Building the Kantorovich potential of four electrons on 10 sites of a face-centred cubic lattice

A finite lattice model has four electrons, at most one per site. With coordinates in units of 1/√2, the sites are A (0,1,0), B (1,2,0), C (1,1,1), D (0,2,1), E (2,2,1), F (1,3,1), G (1,0,2), H (2,1,2), J (1,2,2), K (2,2,3). The Coulomb pair energy 60/r is rounded to w = 60, 42, 35, 30, 27, 23 at squared distances r² = 1, 2, 3, 4, 5, 7. The mean occupations are ρ = A 0.25, B 0.4, C 0.55, D 0.45, E 0.5, F 0.35, G 0.3, H 0.4, J 0.55, K 0.25. A plan is a mixture of configurations (lists of occupied sites) with these means, and V is the least mean repulsion of any plan. No quantum state with these occupations has less.

The pair energies are
   B  C  D  E  F  G  H  J  K
A 60 60 60 35 35 35 30 35 23
B    60 60 60 60 30 35 42 27
C       60 60 42 60 60 60 35
D          42 60 35 35 60 30
E             60 35 60 60 42
F                27 35 60 35
G                   60 42 35
H                      60 60
J                         60

Given any potential u on the sites, call a configuration's repulsion minus its sum of u its net energy. If c is the lowest of the 210 net energies, averaging gives V ≥ c + Σ u_i ρ_i. Start from the Hartree potential Σ_{j≠i} w_ij ρ_j, rounded: u = A 161, B 179, C 194, D 179, E 184, F 177, G 152, H 179, J 188, K 150. The lowest is ACFK, with c = 230 − 161 − 194 − 177 − 150 = −452, so V ≥ −452 + 711.15 = 259.15.

If every lowest configuration has at most k electrons in a set S, but ρ(S) > k, raising u on S by δ gains δ(ρ(S) − k), until a fuller configuration ties. Each step scans many sets for an S with a large gain. It lists the configurations that are lowest, then one that ties with them soonest and its present net energy. A site written twice counts double, and is raised by 2δ.
1. S = BCDEFJ has ρ = 2.8 but gets 2 from ACFK. BCFK has 3 there, at 259 − 179 − 194 − 177 − 150 = −441, so δ = 11. Now u = (161, 190, 205, 190, 195, 188, 152, 179, 199, 150), c = −474, V ≥ 267.95.
2. S = BCDEGHJ has ρ = 3.15 but gets at most 2 from ACFK, BCFK. CDEK has 3 there, at 269 − 205 − 190 − 195 − 150 = −471, so δ = 3. Now u = (161, 193, 208, 193, 198, 188, 155, 182, 202, 150), c = −480, V ≥ 271.4.
3. S = CJ has ρ = 1.1 but gets 1 from BCFK, CDEK. BCJK has 2 there, at 284 − 193 − 208 − 202 − 150 = −469, so δ = 11. Now u = (161, 193, 219, 193, 198, 188, 155, 182, 213, 150), c = −491, V ≥ 272.5.
4. S = AGH has ρ = 0.95 but gets none from BCFK, BCJK, CDEK. AFHJ has 2 there, at 255 − 161 − 188 − 182 − 213 = −489, so δ = 2/2 = 1. Now u = (162, 193, 219, 193, 198, 188, 156, 183, 213, 150), c = −491, V ≥ 273.45.
5. S = ABD has ρ = 1.1 but gets 1 from AFHJ, BCFH, BCFK, BCHJ, BCJK, BEGJ, CDEK, CDFH. BDHJ has 2 there, at 292 − 193 − 193 − 183 − 213 = −490, so δ = 1. Now u = (163, 194, 219, 194, 198, 188, 156, 183, 213, 150), c = −492, V ≥ 273.55.
6. S = ACG has ρ = 1.1 but gets at most 1 from AFHJ, BCFH, BCFK, BCHJ, BCJK, BDHJ, BEGJ, CDEK, CDFH. ACFH has 2 there, at 262 − 163 − 219 − 188 − 183 = −491, so δ = 1. Now u = (164, 194, 220, 194, 198, 188, 157, 183, 213, 150), c = −493, V ≥ 273.65.
7. S = ABD has ρ = 1.1 but gets 1 from ACFH, ACFJ, AFHJ, BCFH, BCFK, BCHJ, BCJK, BEGJ, CDEK, CDFH. ABHJ has 2 there, at 262 − 164 − 194 − 183 − 213 = −492, so δ = 1. Now u = (165, 195, 220, 195, 198, 188, 157, 183, 213, 150), c = −494, V ≥ 273.75.
8. S = ACDGGHJK has ρ = 3.05 but gets at most 3 from ABHJ, ACFH, ACFJ, AFHJ, BCFH, BCFK, BCHJ, BCJK, BDHJ, BEGJ, CDEK, CDFH. AEGJ has 4 there, at 242 − 165 − 198 − 157 − 213 = −491, so δ = 3. Now u = (168, 195, 223, 198, 198, 188, 163, 186, 216, 153), c = −503, V ≥ 273.9.

The lowest configurations can now be mixed into ρ, and such a plan attains the bound:
probability | configuration | repulsion | sum of u
0.25 | BEGJ | 60 + 30 + 42 + 35 + 60 + 42 = 269 | 772
0.25 | CDEK | 60 + 60 + 35 + 42 + 30 + 42 = 269 | 772
0.1 | ACFH | 60 + 35 + 30 + 42 + 60 + 35 = 262 | 765
0.1 | AFHJ | 35 + 30 + 35 + 35 + 60 + 60 = 255 | 758
0.1 | CDFH | 60 + 42 + 60 + 60 + 35 + 35 = 292 | 795
0.05 | ACFJ | 60 + 35 + 35 + 42 + 60 + 60 = 292 | 795
0.05 | BCHJ | 60 + 35 + 42 + 60 + 60 + 60 = 317 | 820
0.05 | BDGJ | 60 + 30 + 42 + 35 + 60 + 42 = 269 | 772
0.05 | BDHJ | 60 + 35 + 42 + 35 + 60 + 60 = 292 | 795
Hence V = 0.25·269 + 0.25·269 + 0.1·262 + 0.1·255 + 0.1·292 + 0.05·292 + 0.05·317 + 0.05·269 + 0.05·292 = 273.9, which is 81.65 below the mean field, Σ_{i<j} w_ij ρ_i ρ_j ≈ 355.55. Relative to that 81.65, the gap was 18% initially, 3.1% after step 2, 0.55% after step 4, 0.31% after step 6 and 0.18% after step 7.